The spectral gap from a supersymmetric partner

On the line let W = 3 tanh³x + tanh x − 3/2 and H₋ = −d²/dx² + W² − W′. Bound the gap Δ above its ground state.

Bounds are rounded outwards (lower ones down, upper ones up). Percentages come from the rounded numbers as printed.

With Q = d/dx + W, H₋ = Q†Q annihilates the normalizable exp(−∫W). QQ† has the same spectrum without that zero, so Δ is the lowest level of H = QQ† = −d²/dx² + V, with V = W² + W′. Put t = tanh x ∈ (−1, 1), so that t′ = 1 − t² and V = 9t⁶ − 3t⁴ − 9t³ + 9t² − 3t + 13/4, which tends to 121/4 on the left and 25/4 on the right.

The Bakry–Émery bound Δ ≥ inf 2W′ says nothing, as 2W′ = −18t⁴ + 16t² + 2 gets down to 0.

For real w(x), integrating ‖ψ′ + wψ‖² by parts gives H = A†A + U, with A = d/dx + w and U = V + w′ − w². As A†A ≥ 0, Δ ≥ inf U, and a number lies under U if the difference can be written with no negative term.

With w = at², U = 9t⁶ − (a² + 3)t⁴ − (2a + 9)t³ + 9t² + (2a − 3)t + 13/4, and inf U is largest near a = 1.18. For w = 4t²/3,
  w′ = 8t/3 − 8t³/3 and w² = 16t⁴/9
  U = 9t⁶ − 43t⁴/9 − 35t³/3 + 9t² − t/3 + 13/4
  U − 63/20 = 9t⁶ − 43t⁴/9 − 35t³/3 + 9t² − t/3 + 1/10 = (5/18)(t − 3/5)² + 9t²(t² − 2/3)² + (65/9)t²(t − 21/26)² + 5t²/468 ≥ 0
so Δ ≥ 63/20 = 3.15.

No orthogonality is needed for an upper bound on the partner. Take ψ = φ = e^(3x/2) (sech x)^(5/2), so that ψ′/φ = 3/2 − 5t/2. Averaging over the normalized φ², (n + 5)⟨tⁿ⁺¹⟩ = n⟨tⁿ⁻¹⟩ + 3⟨tⁿ⟩, so ⟨t⟩ = 3/5, ⟨t²⟩ = 7/15, ⟨t³⟩ = 13/35, ⟨t⁴⟩ = 11/35 and ⟨t⁶⟩ = 5/21. Then
  kinetic = ⟨25t²/4 − 15t/2 + 9/4⟩ = 35/12 − 9/2 + 9/4 = 2/3
  potential = ⟨9t⁶ − 3t⁴ − 9t³ + 9t² − 3t + 13/4⟩ = 15/7 − 33/35 − 117/35 + 21/5 − 9/5 + 13/4 = 491/140
and Δ ≤ 2/3 + 491/140 = 1753/420 < 4.174.

So 3.150 ≤ Δ ≤ 4.174, a gap of 25% of Δ itself. Numerically (uncertified) Δ ≈ 4.1374. On the same scale the lower bound misses it by 24%, and the upper by 0.88%.